Ground state of a quantum graph with one independent loop and seven Dirichlet ends

The wires are AB, AC, BD, DE, DF, EF, FG, FH, FI, HJ, HK, JL, JM, MN, AO, BO, CO, CO, EO, FO, MO of length 1. On each, the Hamiltonian is −d²/dx². At an end marked O, ψ = 0. At the vertices A to N, ψ is continuous and its outgoing slopes add up to zero. Bound the lowest level λ₁.

Bounds are rounded outwards (lower ones down, upper ones up), and the tabulated energies are rounded up. Gaps come from the printed bounds.

The total length is 21, and cutting FG, FI, HK, JL or MN would isolate a part from O, so rearrangement onto an interval with one free end gives λ₁ ≥ π²/1764 ≥ 0.00559.

The torsion function w solves −w″ = 1. Its vertex values, named after the vertices, obey Σ(own − neighbour's)/ℓ = Σℓ/2, summed over a vertex's wires, of lengths ℓ:

6A − 2B − 2C = 3
−2A + 6B − 2D = 3
−2A + 6C = 3
−2B + 6D − 2E − 2F = 3
−2D + 6E − 2F = 3
−D − E + 6F − G − H − I = 3
−2F + 2G = 1
−2F + 6H − 2J − 2K = 3
−2F + 2I = 1
−2H + 6J − 2L − 2M = 3
−2H + 2K = 1
−2J + 2L = 1
−2J + 6M − 2N = 3
−2M + 2N = 1

So (A, B, C, D, E, F, G, H, I, J, K, L, M, N) = (45, 64, 29, 105, 89, 120, 134, 174, 134, 172, 188, 186, 114, 128)/28.

wire | ℓ | w, with x from the first end | maximum | ∫w | ∫w²
AB | 1 | 45/28 + 33x/28 − x²/2 | 16/7 at B | 2.0298 | 4.1597
AC | 1 | 45/28 − x/14 − x²/2 | 45/28 at A | 59/42 | 2.0020
BD | 1 | 16/7 + 55x/28 − x²/2 | 15/4 at D | 3.1012 | 9.7974
DE | 1 | 15/4 − x/14 − x²/2 | 15/4 at D | 149/42 | 12.6142
DF | 1 | 15/4 + 29x/28 − x²/2 | 30/7 at F | 4.1012 | 16.8451
EF | 1 | 89/28 + 45x/28 − x²/2 | 30/7 at F | 3.8155 | 14.6614
FG | 1 | 30/7 + x − x²/2 | 67/14 at G | 97/21 | 21.3578
FH | 1 | 30/7 + 17x/7 − x²/2 | 87/14 at H | 16/3 | 28.7558
FI | 1 | 30/7 + x − x²/2 | 67/14 at I | 97/21 | 21.3578
HJ | 1 | 87/14 + 3x/7 − x²/2 | 309/49 at x = 3/7 | 263/42 | 39.2133
HK | 1 | 87/14 + x − x²/2 | 47/7 at K | 275/42 | 42.8935
JL | 1 | 43/7 + x − x²/2 | 93/14 at L | 136/21 | 41.9633
JM | 1 | 43/7 − 11x/7 − x²/2 | 43/7 at J | 109/21 | 27.3000
MN | 1 | 57/14 + x − x²/2 | 32/7 at N | 185/42 | 19.4241
AO | 1 | 45/28 − 31x/28 − x²/2 | 45/28 at A | 0.8869 | 1.0032
BO | 1 | 16/7 − 25x/14 − x²/2 | 16/7 at B | 1.2262 | 1.9403
CO | 1 | 29/28 − 15x/28 − x²/2 | 29/28 at C | 0.6012 | 0.4522
CO | 1 | 29/28 − 15x/28 − x²/2 | 29/28 at C | 0.6012 | 0.4522
EO | 1 | 89/28 − 75x/28 − x²/2 | 89/28 at E | 1.6726 | 3.6410
FO | 1 | 30/7 − 53x/14 − x²/2 | 30/7 at F | 2.2262 | 6.4879
MO | 1 | 57/14 − 25x/7 − x²/2 | 57/14 at M | 89/42 | 5.8731

For a positive function, the least value of −w″/w is a lower bound (Barta), so λ₁ ≥ 1/max w ≥ 0.1489. As a trial state, w gives λ₁ ≤ ∫w/∫w² ≈ 70.786/322.20, at most 0.2197.

Grounding one more vertex (ψ = 0 there) gives a lowest level of at most λ₂. The new torsion function peaks at 6.608 for A, 115/18 for B, 6.688 for C, 81/14 for D, 5.877 for E, 9/2 for F, 5.881 for G, 2.635 for H, 5.881 for I, 7/2 for J, 4.390 for K, 4.595 for L, 99/20 for M and 5.847 for N. With H grounded it has A = 297/208, B = 47/26, C = 203/208, D = 519/208, E = 425/208, F = 111/52, G = 137/52, I = 137/52, J = 2, K = 1/2, L = 5/2, M = 2, N = 5/2 and peaks at G and at I, so Barta gives λ₂ ≥ 0.379.

The energy of w is 70.786/322.20 ≈ 0.2197, and its variance is 21/322.20 − 0.2197² ≈ 0.01691. Temple's bound is 0.2197 − 0.01691/(0.379 − 0.2197), so λ₁ ≥ 0.1135, no better than Barta's 0.1489. Each further step solves −v″ = w and replaces w by v. The table gives its energy and variance, and Temple's bound both with λ₂ ≥ 0.379 and with λ₂ ≥ 0.482, which an exact count of levels proves.

step | upper | variance | lower, with 0.379 | with 0.482 | smaller gap/upper | time so far
1 | 0.2197 | 0.01691 | 0.1135 | 0.1552 | 29% | <1 ms
2 | 0.20435 | 0.000662 | 0.2005 | 0.2019 | 1.2% | 3 ms
3 | 0.202962 | 7.33×10⁻⁵ | 0.20254 | 0.20269 | 0.13% | 6 ms
4 | 0.2027698 | 1.11×10⁻⁵ | 0.202706 | 0.202730 | 0.020% | 9 ms